The 0–0 Franck–Condon factor for ²⁴Mg¹⁹F → ²⁴Mg¹⁹F⁺

In the photoionization of ²⁴Mg¹⁹F, each electronic state has a vibrational Hamiltonian H = −B d²/dρ² + V on ρ = r/rₑ > 0, where r is the bond length and z = 1 − 1/ρ. In cm⁻¹, for the reduced mass 10.601 u, without rotation or electron spin:

²⁴Mg¹⁹F (²Σ⁺): rₑ = 1.765 Å, B = 0.5105, V = 243500z² − 245000z³ − 11000z⁴ − 261000z⁵ + 3200000z⁶, fitted to CCSD(T)/def2-TZVPP energies from 1.54 to 2.18 Å.
²⁴Mg¹⁹F⁺ (¹Σ⁺): rₑ = 1.702 Å, B = 0.5489, V = 308600z² − 284000z³ − 67000z⁴ − 308000z⁵ + 4000000z⁶, fitted to CCSD(T)/def2-TZVPP energies from 1.49 to 2.07 Å.

Outside those ranges each V is only made to keep a single well. These rounded numbers define the problem. Use energy bounds to enclose q, the squared overlap in r of the two exact ground states. All claims are about this model, not about experiment.

Bounds, including any figure marked "at least", are rounded outwards (lower ones down, upper ones up), with Eckart's ε − L and α rounded up, and β − L down. Percentages, ratios and ⟨V⟩ (as ε less the kinetic energy) come from the printed numbers, but ε − L for several functions does not.

If a trial state has energy ε, and L ≤ E₀ and ε < β ≤ E₁, then Eckart's inequality limits its angle α from the ground state: sin²α ≤ (ε − L)/(β − L), in radians. A better L is Temple's, ε − σ²/(β − ε), where σ² is the energy variance. Kratzer's potential D(z − η)² supplies a first L, and β, through its levels D(1 − η)²(1 − g/n²), with g = D/B and n = v + ½ + √(g + ¼).

For ²⁴Mg¹⁹F, V ≥ 188100(z − 0.0003)² − 0.08 (g = 368460) gives L = 309.3, and V ≥ 188000(z − 0.0007)² − 1 gives β = 923.7. The state ρ^690.76 exp(−689ρ) has kinetic energy 0.5105·689²/1380.52 = 175.546 and ⟨V⟩ ≈ 176.223, so ε ≤ 351.769. Then sin²α ≤ 42.5/614.4, and α ≤ 0.267. Its energy variance is 139.7, so Temple's bound is L = 351.524, which gives sin²α ≤ 0.245/572.1 and α ≤ 0.0207. On a grid, uncertified, α = 0.0056.

For ²⁴Mg¹⁹F⁺, V ≥ 241360z² (g = 439720) gives L = 363.7, and V ≥ 242000(z − 0.0006)² − 1 gives β = 1087.5. The state ρ^749.7 exp(−748ρ) has kinetic energy 0.5489·748²/1498.4 = 204.960 and ⟨V⟩ ≈ 205.750, so ε ≤ 410.710. Then sin²α ≤ 47.1/723.8, and α ≤ 0.258. Its energy variance is 146.4, so Temple's bound is L = 410.493, which gives sin²α ≤ 0.217/677.0 and α ≤ 0.0180. On a grid, uncertified, α = 0.0049.

In r the trial states decay as exp(−390.36827r) and exp(−439.48296r), and peak at 1.7695 and 1.7059 Å. With I(n, k) = Γ(n)/kⁿ their overlap is

I(1441.46, 829.85123)/√(I(1382.52, 780.73654)·I(1500.4, 878.96592)) ≈ 0.78477 ≈ cos 0.66847.

Angles between states obey the triangle inequality, so with Temple's bounds the exact states are 0.66847 ± 0.0387 apart, and 0.577 ≤ q ≤ 0.654. The table's later rows mix in neighbouring powers of ρ, equally on both sides, and θ is the angle between the two trial states.

functions | L from | ε − L of ²⁴Mg¹⁹F | α of ²⁴Mg¹⁹F | ε − L of ²⁴Mg¹⁹F⁺ | α of ²⁴Mg¹⁹F⁺ | θ | q | width/0.616551 | time
1 | Kratzer | 42.5 | 0.267 | 47.1 | 0.258 | 0.6685 | [0.13, 0.98] | 138% | –
1 | Temple | 0.245 | 0.0207 | 0.217 | 0.0180 | 0.66847 | [0.577, 0.654] | 12% | 6 ms
3 | Temple | 0.245 | 0.0207 | 0.216 | 0.0179 | 0.66861 | [0.577, 0.653] | 12% | 8 ms
5 | Temple | 0.000121 | 0.000460 | 7.96×10⁻⁵ | 0.000343 | 0.6677823 | [0.6157, 0.6174] | 0.28% | 10 ms
7 | Temple | 9.11×10⁻⁷ | 4.00×10⁻⁵ | 8.23×10⁻⁷ | 3.49×10⁻⁵ | 0.66778030 | [0.61646, 0.61661] | 0.024% | 20 ms
9 | Temple | 4.87×10⁻⁸ | 9.23×10⁻⁶ | 2.33×10⁻⁸ | 5.87×10⁻⁶ | 0.66778023 | [0.616521, 0.616551] | 0.0049% | 30 ms

Three functions gain almost nothing over one. From 1 to 9 functions the sum of Temple's two gaps shrinks 6400000-fold, but that of the angles, which go as their square roots, only 2600-fold. In the last row ²⁴Mg¹⁹F contributes 61% of the total. Harmonic states exp(−a(r − rₑ)²/2), with a₁ = 221.698 and a₂ = 258.841 Å⁻² and centres 0.063 Å apart, would give q = [2√(a₁a₂)/(a₁ + a₂)]·exp(−0.063²a₁a₂/(a₁ + a₂)) ≈ 0.62067, too high by at least 0.0041. Since q > ½, no other level of ²⁴Mg¹⁹F⁺ can take a larger share than v = 0. The nine functions put the zero-point energies in [351.70316, 351.70317] and [410.65088, 410.65089], so it changes by an amount in [58.94771, 58.94773] cm⁻¹.

Gaps and ratios use the printed bounds unless stated. Intermediate decimals and uncertified values are each rounded from full precision.